Moment hierarchy for a compass–Heisenberg-type model on the square-kagome lattice, K = (−1, −1, −1), J = 0.5

Spins 1/2 with Pauli matrices σ = (X, Y, Z) sit on the infinite square-kagome lattice (corner-sharing triangles around squares and octagons). Its 2D cell has six sites (A1, A2, B1, B2, C1, C2), and B2(0,1) is B2 shifted by (0,1) cells. Each cell's twelve bonds form three symmetry classes:
class 1, K₁ = −1: x-bonds A1–B1, A2–B1; y-bonds A1–B2(0,1), A2–B2(1,0) (making chains)
class 2, K₂ = −1: x-bonds A1–C1, A2–C2; y-bonds A1–C2(0,1), A2–C1(1,0) (making chains)
class 3, K₃ = −1: x-bonds B2–C1, B2–C2; y-bonds B1–C1, B1–C2 (making squares)
H = Σ K σᵞᵢσᵞⱼ + J Σ σᵢ·σⱼ counts each bond once, with J = 0.5. Here γ is the bond's own axis. Bound the ground-state energy per site, e.

Bounds and proved ranges are rounded outwards (lower ends down, upper ends up). Gaps and percentages come from the printed numbers.

Let k₁, k₂, k₃ be the means of ⟨σᵞσᵞ⟩ over each class and c₁, c₂, c₃ those of ⟨σ·σ⟩ over each class. Then e = −(2/3)k₁ − (2/3)k₂ − (2/3)k₃ + (1/3)c₁ + (1/3)c₂ + (1/3)c₃. A symmetry that permutes the bonds' axes permutes X, Y and Z with them, by a rotation that includes time reversal if the permutation is odd. One bond is diagonal in Bell states, with levels −0.5, 1.5, −0.5, −0.5. Term by term, e ≥ −2 × 0.5 = −1.0000.

Any state bounds e from above. These repeat a unit along the given cell vectors, perhaps with commuting or disjoint gates on top, so that interval arithmetic can evaluate them on the infinite lattice.
optimized unit | repeated by | e ≤
twelve unentangled spins | (1,1) (1,−1) | −0.8047
twelve spins with 24 commuting gates exp(−iθSᶻSᶻ), one a bond, in local axes | (1,1) (1,−1) | −0.8098
two 12-site clusters | (2,−2) (1,1) | −0.8100
two 12-site clusters joined by two 4-site and three 3-site gates | (2,−2) (1,1) | −0.8108

The matrix ⟨P†Q⟩ over any list of operators is positive semidefinite in every state. A ground state averaged over symmetries keeps its energy, so entries can be equated under translations and 4 point operations, and many vanish or coincide by spin symmetries and time reversal. Optimizing over the remaining entries, or moments, is a semidefinite program, whose dual certificate is verified in interval arithmetic. Lists are centred on A1, B1 and C1, with 1 included, and reach is the sum of an operator's sites' distances from the centre, in bonds. For example, with A1, B1, B2(0,1), C1 as sites 0 to 3, the matrix's real part includes
P \ Q | X₀ | X₁ | X₂ | iZ₀Y₂ | iZ₀Y₃
X₀ | 1 | k₁ | ⟨X₀X₂⟩ | k₁ | ⟨Y₀Y₃⟩
X₁ | k₁ | 1 | ⟨X₁X₂⟩ | 0 | 0
X₂ | ⟨X₀X₂⟩ | ⟨X₁X₂⟩ | 1 | −⟨Z₀Z₂⟩ | 0
iZ₀Y₂ | k₁ | 0 | −⟨Z₀Z₂⟩ | 1 | ⟨Y₂Y₃⟩
iZ₀Y₃ | ⟨Y₀Y₃⟩ | 0 | 0 | ⟨Y₂Y₃⟩ | 1

rung | operators added (how many at each centre) | moments | e ≥ | relative gap to −0.8108 | seconds
1 | X, Y, Z to reach 1 (15+15+15); H's own bond strings to reach 1 (12+12+12) | 31 | −0.8607 | 6.2% | <0.1
2 | X, Y, Z to reach 2 (39+36+36); H's own bond strings to reach 2 (18+18+18) | 175 | −0.8238 | 1.6% | <0.1
3 | other Pauli strings on bonds to reach 2 (36+36+36) | 270 | −0.8215 | 1.3% | 0.1
4 | products of spins two steps apart to reach 2 (108+99+99) | 1145 | −0.8178 | 0.86% | 1
5 | three-spin products to reach 2 (162+162+162) | 1145 | −0.8152 | 0.54% | 0.8
6 | H's own bond strings to reach 4 (60+54+54); other Pauli strings on bonds to reach 4 (120+108+108); products of spins two steps apart to reach 3 (180+189+189); three-spin products to reach 3 (378+378+378) | 6000 | −0.8120 | 0.15% | 37
Three-spin products live on connected triples.

Starting from rung 5's −0.8152, each group of operators is either dropped or extended by one shell, and the extensions' gains were used to choose rung 6:
operators | e ≥ if dropped | next reach (how many) | moments | e ≥ if extended
X, Y, Z | −0.8152 | 3 (69+72+72) | 2995 | −0.8149
H's own bond strings | −0.8152 | 3 (42+42+42) | 1727 | −0.8134
other Pauli strings on bonds | −0.8152 | 3 (84+84+84) | 1915 | −0.8130
products of spins two steps apart | −0.8161 | 3 (180+189+189) | 2549 | −0.8132
three-spin products | −0.8178 | 3 (378+378+378) | 2497 | −0.8123
Dropping three-spin products costs most, 0.0026 or 59% of that rung's gap. Of the extensions that were run, that of three-spin products gains most, 0.0029 or 66% of that rung's gap.

Rung 6 raises the −1.0000 found by hand to −0.8120, with a separate certificate that isn't printed. So −0.8120 ≤ e ≤ −0.8108. Diagonalizing 12 sites with periods (1,1) (1,−1) gives an uncertified −0.8115. Minimizing and maximizing a mean under rung 5 and e ≤ −0.8108 bounds it too.
symmetry-averaged mean | rung 6, uncertified | best trial state | proved range
k₁ | −0.051 | −0.030 | −0.306 to 0.233
k₂ | 0.510 | 0.506 | 0.347 to 0.551
k₃ | 0.697 | 0.701 | not run
c₁ | −0.828 | −0.784 | not run
c₂ | 0.037 | 0.024 | not run
c₃ | 0.667 | 0.680 | 0.498 to 0.781

At other values of J, rung 5 and a state with commuting gates, its repeating unit and angles chosen afresh for each row, give these bounds, beside some of the rung's uncertified means:
J | e ≥ | e ≤ | relative gap | c₁ | c₂ | c₃
−0.1 | −1.3837 | −1.3117 | 5.5% | 0.89 | 0.89 | 0.97
0.1 | −1.0953 | −1.0362 | 5.7% | 0.29 | 0.30 | 0.95
0.3 | −0.9118 | −0.8727 | 4.5% | 0.07 | 0.16 | 0.92
0.7 | −0.9780 | −0.9265 | 5.6% | −0.90 | −0.95 | 0.08
0.9 | −1.2744 | −1.1466 | 11% | −0.88 | −0.99 | −0.63
1.3 | −1.9888 | −1.6499 | 21% | −0.94 | −1.03 | −0.81